The transverse-field Ising model on a triangulated polyhedron with 7 vertices, at Γ = 4

With Pauli matrices on 7 sites, H = C − Γ Σ Xᵢ and C = Σ J ZᵢZⱼ over 15 bonds:
J = 2 on 1–2, 3–4, 4–5, 6–7
J = 1 on 1–7, 2–3, 3–6, 4–6, 5–6
J = −1 on 1–3, 2–6, 2–7, 3–7, 4–7, 5–7
Bound the lowest energy E₀.

Bounds are rounded outwards (lower ones down, upper ones up), and the values g(b) are rounded down before they are summed. Errors come from the printed bounds.

C is least, −11, in 2 configurations, such as {2,4,6} down, which frustrates 1–7, 2–7, 4–6, 4–7. So −11 − 7×4 = −39 ≤ E₀ ≤ −28, the energy with every X = 1. Give each site half of its bonds' energy, of size at most ½Σ|J|. Xᵢ anticommutes with that, so E₀ ≥ −2×√(4² + 2²) − √(4² + 2.5²) − 3×√(4² + 3²) − √(4² + 3.5²) ≥ −33.977.

No off-diagonal element is positive, so E₀ ≥ min Hψ/ψ over configurations, for any ψ > 0 (Barta). Take ψ = r^(C/2) with r = 0.89. If flipping site i raises C by 2bᵢ, then Hψ/ψ = Σ g(bᵢ) with g(b) = −b/2 − 4×0.89ᵇ, which is at least −5.27 at b = 7, −4.988 at 6, −4.734 at 5, −4.51 at 4, −4.32 at 3, −4.169 at 2, −4.06 at 1, −4 at 0, −3.995 at −1, −4.05 at −2, −4.175 at −3, −4.376 at −4, −4.664 at −5, −5.049 at −6, −5.544 at −7. The worst configuration at each value of C:
C | configurations | down spins of the worst | Hψ/ψ
−11 | 2 | {2,4,6} | g(6) + 2g(4) + g(3) + 2g(2) + g(1) ≥ −30.726
−9 | 8 | {1,3,5} | g(5) + 3g(4) + g(2) + g(0) + g(−1) ≥ −30.428
−7 | 6 | {1,2,4,6} | 3g(4) + g(3) + g(2) + g(−1) + g(−2) ≥ −30.064
−5 | 14 | {1,6} | g(7) + g(4) + g(2) + g(1) + g(0) + 2g(−2) ≥ −30.109
−3 | 16 | {2,4,5,6} | g(6) + g(3) + 2g(2) + g(−1) + g(−2) + g(−4) ≥ −30.067
−1 | 20 | {1,3,4,5} | g(5) + g(4) + g(2) + g(0) + g(−2) + g(−3) + g(−4) ≥ −30.014
1 | 16 | {2,3,4,6} | g(4) + g(2) + g(1) + g(0) + g(−1) + g(−2) + g(−6) ≥ −29.833
3 | 16 | {1,3,4,5,6} | g(4) + g(3) + g(1) + 2g(−2) + g(−4) + g(−6) ≥ −30.415
5 | 14 | {2} | g(2) + g(1) + g(0) + g(−1) + g(−2) + g(−4) + g(−6) ≥ −29.699
7 | 4 | {3,4,5} | g(2) + g(1) + 2g(−2) + 2g(−4) + g(−5) ≥ −29.745
9 | 10 | {2…6} | g(1) + 2g(0) + g(−3) + g(−4) + 2g(−6) ≥ −30.709
11 | 2 | {3,4,5,6} | 2g(−1) + g(−2) + 3g(−4) + g(−6) ≥ −30.217
So Barta's bound is E₀ ≥ −30.726.

The eigenvector certifies −29.64958 ≤ E₀ ≤ −29.64957. It has mean X ≈ 0.94, and weight ≈ 0.057 on the 2 minima of C. Optimized Barta and Rayleigh bounds, with sizes counted after symmetry, and errors from that upper end relative to the 1.64957 that it gains below −28:
  log ψ ∝ C (1 parameter): −30.719 (65%) and −29.632 (1.1%)
  a weight per bond (15 parameters): −30.111 (28%) and −29.6398 (0.59%)
  + ZᵢZⱼ at distance 2 (21 parameters): −29.718 (4.1%) and −29.64941 (<0.01%)
  + any function of each bᵢ (42 parameters): −29.6587 (0.55%) and −29.64956 (<0.01%)
Minimizing ⟨H⟩ subject only to ⟨O†O⟩ ≥ 0 needs no enumeration. It gives −29.712 (3.8%; 70 moments) with O spanned by 1 and single Paulis, −29.712 (3.8%; 178 moments) with bond ZZ too and −29.64959 (<0.01%; 1008 moments, 1 s) with all bond strings.

The two simple lower bounds at other fields, each retuned, with wC shared out among the sites and the rest bounded by C's minimum:
Γ | w | anticommutation ≥ | r | Barta ≥ | E₀ ≤
0.25 | 0.05 | −12.45 | 0.57 | −11.42 | −11.09
1 | 0.25 | −16.75 | 0.725 | −13.86 | −12.55
3 | 0.75 | −28.24 | 0.861 | −24.47 | −23.17
10 | 1 | −72.62 | 0.952 | −71.16 | −70.67